9 repelling beads joined by 8 springs into a star with arms of 1, 1, 1, 1 and 4 springs

Classical beads a to i move in a plane. Each of the springs ab, bc, bd, be, bf, fg, gh, hi has the energy r²/2, and each of the 36 pairs of beads adds 1/r, r being their distance. Springs can cross. Enclose the lowest energy E₀.

Bounds are rounded outwards (lower ones down, upper ones up), the best c down, and energies in other dimensions up. Unless stated otherwise, gaps come from the printed bounds, and shares of the gap are rounded so that they add up.

For any w > 0, 1/r ≥ m(w) − wr²/2 with m = (3/2)w^(1/3), and equality at w = 1/r³. Giving each pair a weight w leaves Σ m(w) plus a quadratic form in the positions, with the matrix Ω = L − L(w), where L is the springs' graph Laplacian and L(w) that of the weights. So Ω ⪰ 0 proves E₀ ≥ Σ m(w).

Equal weights. The degrees are 1, 5, 1, 1, 1, 2, 2, 2, 1, and det(λ − L) = λ(λ − 1)⁴(λ⁴ − 12λ³ + 45λ² − 56λ + 9). Its lowest nonzero root, 0.1876, must cover the eigenvalue 9w of L(w), so w = 0.02084 (rounded down) and E₀ ≥ 14.86.

Paths. There are 8, 13, 6, 5, 4 pairs at graph distances D = 1, 2, 3, 4, 5. Try w = c/D³. By Cauchy–Schwarz a pair's r² is at most D times the sum of r² along a shortest path, so it loads each spring there by c/D², shared equally among such paths. The loads, divided by c, are
bf: 1 + 5/4 + 5/9 + 5/16 + 4/25 = 3.2781
fg: 1 + 2/4 + 6/9 + 5/16 + 4/25 = 2.6392
ab bc bd be: 1 + 4/4 + 1/9 + 1/16 + 1/25 = 2.2136
gh: 1 + 2/4 + 2/9 + 5/16 + 4/25 = 2.1947
hi: 1 + 1/4 + 1/9 + 1/16 + 4/25 = 1.5836
Loads up to 1 keep Ω ⪰ 0, so c ≈ 0.3051. The unrounded c gives m ≈ 1.0098, 0.5049, 0.3366, 0.2524, 0.2020 and E₀ ≥ 18.73. Testing Ω directly allows c = 0.4107, for 20.68.

Free weights. E is convex in the Gram matrix of the beads, so its minimum in 8 dimensions is easy to find, and its unrounded distances give the best w, here rounded down.
pairs | D | r | w | m | r in 2D
ab bc bd be | 1 | 1.331 | 0.424 | 1.1269 | 1.29–1.38
bf | 1 | 1.653 | 0.221 | 0.9069 | 1.71
fg | 1 | 1.418 | 0.35 | 1.0571 | 1.43
gh | 1 | 1.303 | 0.451 | 1.1503 | 1.31
hi | 1 | 1.141 | 0.673 | 1.3145 | 1.14
ac ad ae cd ce de | 2 | 2.030 | 0.119 | 0.7378 | 1.50–2.54
af cf df ef | 2 | 2.465 | 0.0667 | 0.6083 | 1.93–2.97
bg | 2 | 3.070 | 0.0345 | 0.4883 | 3.14
fh | 2 | 2.721 | 0.0496 | 0.5511 | 2.74
gi | 2 | 2.444 | 0.0685 | 0.6137 | 2.45
ag cg dg eg | 3 | 3.757 | 0.0188 | 0.3989 | 3.15–4.37
bh | 3 | 4.373 | 0.0119 | 0.3425 | 4.44
fi | 3 | 3.861 | 0.0173 | 0.3879 | 3.88
ah ch dh eh | 4 | 5.006 | 0.00797 | 0.2996 | 4.38–5.66
bi | 4 | 5.514 | 0.00596 | 0.2720 | 5.58
ai ci di ei | 5 | 6.117 | 0.00436 | 0.2450 | 5.48–6.79
Ω has the diagonal 0.121, 3.031, 0.121, 0.121, 0.121, 1.095, 1.021, 0.783, 0.218, and exact elimination finds only the positive pivots 0.121, 0.293, 0.004, 0.003, 0.003, 0.238, 0.156, 0.01. So E₀ ≥ 22.22. Weights of 14 digits (<0.01 s) give 22.24, and with the best of 150 descents in 2D,
22.24 ≤ E₀ ≤ 22.72.

Relative to the upper bound, the gap is 35% with equal weights, 18% with paths, 9.0% with the best c and 2.1% with free weights. The relaxed optimum spans 4 dimensions (numerically), with Σx² = 44.6, 2.06, 2.06, 2.06 along its principal axes. The trial has Σx² = 47.6, 4.35. Of the gap, from unrounded values, 0.2% is the quadratic form Ω, and the tangents lose 99.8%, led by the rows of ac (59.6%), af (23.5%) and ag (8.8%). The best energies found in 1D (25.75) and in 3D (22.37) obey the same bound.